Weighted clusters for a compass-type model on the J₁–J₂ face-centred cubic lattice, K = (−1, −0.4, −0.2)

Spins 1/2 with Pauli matrices σ = (X, Y, Z) sit on the infinite J₁–J₂ face-centred cubic lattice. Its 3D cell has two sites (A1, A2), and A1(1,0,0) is A1 shifted by (1,0,0) cells. Each cell's 18 bonds form three symmetry classes:
class 1, K₁ = −1: x-bonds A1–A1(1,0,0), A1–A1(0,1,0), A1–A1(1,−1,0); y-bonds A2–A2(1,0,0), A2–A2(0,1,0), A2–A2(1,−1,0) (first neighbours, making sheets)
class 2, K₂ = −0.4: z-bonds A1–A2, A1–A2(1,0,0), A1–A2(0,1,0), A1–A2(0,0,−1), A1–A2(0,1,−1), A1–A2(−1,1,−1) (first neighbours, making a connected net)
class 3, K₃ = −0.2: z-bonds A1–A2(1,1,0), A1–A2(1,−1,0), A1–A2(−1,1,0), A1–A2(1,0,−1), A1–A2(−1,0,−1), A1–A2(−1,2,−1) (second neighbours, making separate nets)
H = Σ K σᵞᵢσᵞⱼ counts each bond once. Here γ is the bond's own axis. Bound the ground-state energy per site, e.

Bounds are rounded outwards (lower ones down, upper ones up). Unless stated otherwise, gaps and percentages come from the printed numbers.

Let k₁, k₂, k₃ be the means of ⟨σᵞσᵞ⟩ over each class. Then e = −3k₁ − 1.2 k₂ − 0.6 k₃. A symmetry that permutes the bonds' axes permutes X, Y and Z with them, by a rotation that includes time reversal if the permutation is odd. A site's half of its bonds splits by axis into anticommuting sums, with norms (3, 1.8) at A1. Their squares add, so e ≥ −√(3² + 1.8²) ≥ −3.4986.

Any state bounds e from above. These repeat a unit along the given cell vectors, perhaps with commuting or disjoint gates on top, so that interval arithmetic can evaluate them on the infinite lattice.
optimized unit | repeated by | e ≤
two unentangled spins | (1,0,0) (0,1,0) (0,0,1) | −3 + 10⁻⁶
two spins with 18 commuting gates exp(−iθSᶻSᶻ), one a bond, in local axes | (1,0,0) (0,1,0) (0,0,1) | −3.0253
one 16-site cluster | (2,−1,1) (1,2,0) (1,−1,−1) | −3.0092
one 14-site cluster joined by two 4-site and two 3-site gates | (2,0,1) (1,−1,−1) (1,−2,1) | −3.0120

For Anderson's cluster bound, spread one cell's total couplings, −6 for k₁, −2.4 for k₂ and −1.2 for k₃, over the matching terms in a cluster, to make an operator W. Averaged over its symmetry copies, ⟨W⟩ = 2e in the ground state, so e ≥ λ/2 for its lowest eigenvalue λ. The weights can be tuned, and other terms added with weights that cancel over equivalent places, since neither changes that average. These are six of 50 clusters tried with tuned weights, each the best trade-off of bound and simplicity in its size range, except III, picked as a weaker contrast:
I, a 5-site simplex: A1, A2, A1(−1,0,0), A2(0,1,0), A2(−1,1,0)
II, a 5-site simplex with two of its 38 neighbours: A1, A2, A1(−1,0,0), A2(0,1,0), A2(−1,1,0), A1(−1,1,0), A1(0,−1,0)
III, a 6-site simplex with two of its 38 neighbours: A1, A2, A1(−1,0,0), A2(0,1,0), A1(−1,1,0), A2(−1,1,0), A1(0,0,1), A2(−1,1,−1)
IV, a class-1 triangle with six of its 31 neighbours: A1, A1(1,0,0), A1(0,1,0), A2(1,0,0), A2(0,1,0), A2(1,1,0), A1(1,1,0), A1(1,−1,0), A1(−1,1,0)
V, A1 with ten of its 18 neighbours: A1, A1(0,−1,0), A1(−1,1,0), A2, A2(−1,1,−1), A1(0,1,0), A1(1,−1,0), A2(1,0,0), A2(0,1,−1), A2(0,1,0), A2(0,0,−1)
VI, A1 with twelve of its 18 neighbours: A1, A1(1,0,0), A1(−1,0,0), A1(0,1,0), A1(0,−1,0), A1(1,−1,0), A1(−1,1,0), A2, A2(1,0,0), A2(0,1,0), A2(0,0,−1), A2(0,1,−1), A2(−1,1,−1)

The table has certified lower bounds on e, with the number of free weights in brackets. The gap is from a row's best bound to the best trial state's energy, relative to that energy's magnitude, 3.0253.
cluster | sites | bonds by class | equal weights | tuned weights | added pair terms | added four-site terms | gap | seconds
I | 5 | 4+4+2 | −3.2565 | −3.2392 (3) | −3.1392 (11) | −3.1386 (30) | 3.7% | 0.1
II | 7 | 8+7+3 | −3.1191 | −3.1079 (8) | −3.1005 (27) | −3.0997 (177) | 2.5% | 1
III | 8 | 6+12+3 | −3.1511 | −3.1311 (1) | −3.1311 (3) | −3.1311 (6) | 3.5% | 0.4
IV | 9 | 12+9+3 | −3.1173 | −3.0889 (3) | −3.0762 (12) | −3.0727 (57) | 1.6% | 6
V | 11 | 12+14+8 | −3.0765 | −3.0704 (7) | −3.0632 (33) | not run | 1.3% | 3
VI | 13 | 18+18+12 | −3.0674 | −3.0599 (3) | −3.0574 (12) | not run | 1.1% | 6
On VI, tuned weights close 18% of the gap from −3.0674 and added pair terms 5.9%. The 7 sites of II beat the 8 of III by 0.0314.

Number the sites of V from 1 to 11. Each row's terms share its weight evenly.
for | terms | equal weight | mean in a ground state of that W | tuned weight
k₁ | 1–2, 1–3, 1–6, 1–7 | −2 | 0.961 | −3.8
k₁ | 2–7, 3–6 | −1 | 0.960 | 0.2
k₁ | 4–8, 5–9 | −1 | 0.964 | −1.5
k₁ | 4–10, 5–11, 8–10, 9–11 | −2 | 0.967 | −0.9
k₂ | 1–4, 1–5, 1–8, 1–9 | −24/35 | 0.087 | −1.2
k₂ | 1–10, 1–11 | −12/35 | 0.084 | −0.5
k₂ | 2–4, 3–5, 6–9, 7–8 | −24/35 | 0.117 | −0.4
k₂ | 2–11, 3–10, 6–10, 7–11 | −24/35 | 0.115 | −0.3
k₃ | 2–5, 3–4, 6–8, 7–9 | −0.6 | 0.103 | −0.6
k₃ | 2–8, 3–9, 4–7, 5–6 | −0.6 | 0.107 | −0.6
Equal weights let k₂ be 0.084 on 1–10 but 0.117 on the equivalent 2–4. Tuning gives these two terms the weights −0.25 and −0.10, and both means become 0.090 in a mixture of the tuned W's lowest states. With these rounded weights, interval Cholesky factorization proves W ≥ −6.1410, so e ≥ −3.0705. The table's −3.0704 comes from a separate certificate, with the weights tuned to seven decimals.

That optimum still tells apart operators that the lattice makes equivalent. Added terms equalize the sets (a), (b) and (c) in turn, each the best of up to four tried, using seven of the 26 further free weights.
set | added terms | mean just before its turn | weight
(a) | Y₁Y₆, Y₁Y₇, Y₁Y₂, Y₁Y₃ | −0.021 | 1.43
(a) | Y₂Y₇, Y₃Y₆ | −0.017 | 0.55
(a) | X₄X₈, X₅X₉ | −0.102 | 2.35
(a) | X₄X₁₀, X₅X₁₁, X₈X₁₀, X₉X₁₁ | −0.044 | −4.33
(b) | Z₁Z₆, Z₁Z₇, Z₁Z₂, Z₁Z₃ | 0.053 | 1.35
(b) | Z₂Z₇, Z₃Z₆ | 0.050 | 0.51
(b) | Z₄Z₈, Z₅Z₉ | 0.050 | 2.52
(b) | Z₄Z₁₀, Z₅Z₁₁, Z₈Z₁₀, Z₉Z₁₁ | 0.050 | −4.38
(c) | Z₂Z₉, Z₃Z₈, Z₄Z₆, Z₅Z₇ | 0.044 | −0.4
(c) | Z₂Z₁₀, Z₃Z₁₁, Z₆Z₁₁, Z₇Z₁₀ | 0.051 | 0.4
The ten earlier weights are now −2.63, 0.61, −0.87, −3.11, −1.26, −0.31, −0.77, −0.06, −0.42, −0.78. With this rounding, W ≥ −6.1290, so e ≥ −3.0645, a gain of 0.006. With unrounded weights, the three steps bring 51%, 29% and 20% of the gain. The table's −3.0632 comes from a separate certificate, with all 33 free weights tuned to seven decimals.

The best lower bound is the table's entry for VI with added pair terms, whose certificate isn't printed. So −3.0574 ≤ e ≤ −3.0253, which is 0.0253 to 0.0574 below the unentangled state's −3.
uncertified mean | optimum of cluster VI | best trial state | difference × coefficient in e
k₁ | 0.9748 | 0.9913 | −0.0495
k₂ | 0.0690 | 0.0342 | 0.0418
k₃ | 0.0834 | 0.0173 | 0.0397
The last column adds up to 0.0320, which differs from cluster VI's gap of 0.0321 owing to rounding.

Retuning cluster V, without added terms, at other values of K₂ gives these bounds, beside its uncertified means:
K₂ | e ≥ | k₁ | k₂ | k₃
−1 | −3.9164 | 0.28 | 0.86 | 0.86
−0.8 | −3.4442 | 0.47 | 0.68 | 0.68
−0.6 | −3.1618 | 0.85 | 0.26 | 0.26
−0.2 | −3.0317 | 0.99 | 0.05 | 0.07
0 | −3.0159 | 0.99 | 0.00 | 0.05
0.4 | −3.0602 | 0.98 | −0.06 | 0.08
Used as a trial state at another K₂, the original ground state has energy e + (3k₂)(K₂ + 0.4), which can't be below that row's bound. Since e ≤ −3.0253, K₂ = 0 gives k₂ ≥ (−3.0159 + 3.0253)/1.2 ≥ 0.007 and K₂ = −0.6 gives k₂ ≤ (−3.1618 + 3.0253)/(−0.6) ≤ 0.228.